Closed-walk bounds for the Kitaev model on a modulated honeycomb lattice, K = (3, 3, 1, 2)

Spins 1/2, with their three Pauli matrices Γ, sit on an infinite honeycomb lattice with a periodic pattern of couplings. Its 2D cell has four sites (A1, A2, B1, B2), and B1(−1,0) is B1 shifted by (−1,0) cells. Each cell's six bonds form four symmetry classes:
class 1, K₁ = 3: A1–A2 (making dimers)
class 2, K₂ = 3: A1–B1(−1,0), A2–B2 (making dimers)
class 3, K₃ = 1: A1–B1, A2–B2(−1,0) (making dimers)
class 4, K₄ = 2: B1–B2(0,−1) (making dimers)
A site uses a different Γ for each of its bonds in H = Σ K ΓᵢΓⱼ. Bound the ground-state energy per site, e, without assuming a flux sector.

Bounds are rounded outwards (lower ones down, upper ones up), and any percentage after “over” down. Gaps come from the printed bounds.

Kitaev's mapping turns H into free Majorana fermions with conserved bond signs uᵢⱼ = −uⱼᵢ = ±1. For the best signs, e = −⟨|ε|⟩/2, averaged over the eigenvalues ε of Mᵢⱼ = iKuᵢⱼ. Row sums show |ε| ≤ 7. The moments μₙ = ⟨εⁿ⟩ count closed walks, and odd loops cancel against their reverses. Let w₁, w₂, w₃, w₄, w₅, w₆ be the mean product of iu around these loops, from −1 (π flux) to 1:
w₁: A1–A2–B2–A2(1,0)–A1(1,0)–B1, one hexagon a cell
w₂: A1–B1–B2(0,−1)–A2(0,−1)–B2(−1,−1)–B1(−1,0), one hexagon a cell
w₃: A1–A2–B2–A2(1,0)–A1(1,0)–B1–B2(0,−1)–A2(0,−1)–B2(−1,−1)–B1(−1,0), two decagons a cell
w₄: A1–A2–B2–A2(1,0)–B2(1,0)–A2(2,0)–A1(2,0)–B1(1,0)–A1(1,0)–B1, one decagon a cell
w₅: A1–A2–B2(−1,0)–B1(−1,1)–A1(0,1)–B1(0,1)–B2–A2(1,0)–A1(1,0)–B1, two decagons a cell
w₆: A1–B1–A1(1,0)–B1(1,0)–B2(1,−1)–A2(1,−1)–B2(0,−1)–A2(0,−1)–B2(−1,−1)–B1(−1,0), one decagon a cell
With ΣK² = 19 at A1 and 14 at B1,
  μ₂ = 33/2
  μ₄ = 853/2
  μ₆ = 24957/2 + 243w₁ + 108w₂
  μ₈ = 773669/2 + 21384w₁ + 9504w₂
  μ₁₀ = 24852513/2 + 1267245w₁ + 581220w₂ + 29160w₃ + 3645w₄ + 3240w₅ + 1620w₆

Cauchy–Schwarz gives e ≥ −√μ₂/2 ≥ −2.0311. An even polynomial that touches t = |ε| from above at 5/2 and 11/2 uses more:
  940775 + 242124t² − 5552t⁴ + 64t⁶ − 901120t = (2t − 5)²(2t − 11)²(311 + 64t + 4t²) ≥ 0.
Averaging gives 901120⟨|ε|⟩ ≤ 3366517 + 15552w₁ + 6912w₂, which is at most 3388981, at w₁ = 1 and w₂ = 1. So e ≥ −3388981/1802240 > −1.8805.

For a trial sector, take u = 1 along each bond as listed, but −1 on A1–B1(−1,0) and A2–B2(−1,0), repeated in every cell. Then w₁ = 1, w₂ = 1, w₃ = 1, w₄ = 1, w₅ = 1 and w₆ = 1, and this sector has μ₄ = 853/2 and μ₆ = 25659/2. Hölder's inequality gives e ≤ −√(μ₂³/μ₄)/2 ≤ −1.6226, and polynomials under |ε| of degree 8, 12, 16 and 60 give −1.7563, −1.8000, −1.8169 and −1.8369. An uncertified band sum is −1.8379.

Any even polynomial above |ε| on [0, 7] bounds e from below once every loop is given its worst flux. A linear program picks one of each degree, and Sturm's theorem checks it. The last two columns describe the uncertified optimum, and like the gap they use the loop relations.
degree | loop types | e ≥ | with loop relations | relative gap to −1.8369 | touches at t | w₁, w₂, w₃, w₄
2 | 0 | −2.0311 | −2.0311 | 11% | 4.1 | –
4 | 0 | −1.9418 | −1.9418 | 5.7% | 3.4, 7.0 | –
6 | 2 | −1.8802 | −1.8802 | 2.4% | 2.5, 5.6 | 1, 1
8 | 2 | −1.8669 | −1.8669 | 1.6% | 2.2, 5.3, 7.0 | 1, 1
10 | 6 | −1.8542 | −1.8542 | 0.94% | 1.8, 4.5, 6.1 | 1, 1, 1, 1
12 | 8 | −1.8511 | −1.8508 | 0.76% | 1.7, 4.2, 5.9, 7.0 | 1, 1, 1, 1
14 | 28 | −1.8467 | −1.8464 | 0.52% | 1.5, 3.6, 5.2, 6.3 | 1, 1, 1, 1
16 | 52 | −1.8458 | −1.8449 | 0.44% | 1.4, 3.3, 5.0, 6.2, 7.0 | 1, 1, 1, 1
18 | 158 | −1.8445 | −1.8428 | 0.32% | 1.2, 2.9, 4.5, 5.6, 6.4 | 1, 1, 1, 1
Loops of types 1 and 2 merge into one of type 5, whose sign is their product. That relation requires w₁ + w₂ − w₅ ≤ 1. Without the relations, the optimum at degree 18 has w₁ = 1, w₂ = 1 and w₅ = −1, which makes the left side 3.

The best lower bound is the table's entry for degree 18 with loop relations, from a separate polynomial that isn't printed. So −1.8428 ≤ e ≤ −1.8369. At degree 18 with the loop relations, w₁ ≤ 0.37 would force e ≥ −1.8367, so over 68% of those hexagons have zero flux; and w₂ ≤ 0.24 would force e ≥ −1.8367, so over 62% of those hexagons have zero flux; and w₃ ≤ 0.24 would force e ≥ −1.8367, so over 62% of those decagons have zero flux. Only w₁, w₂ and w₃ were tested in this way.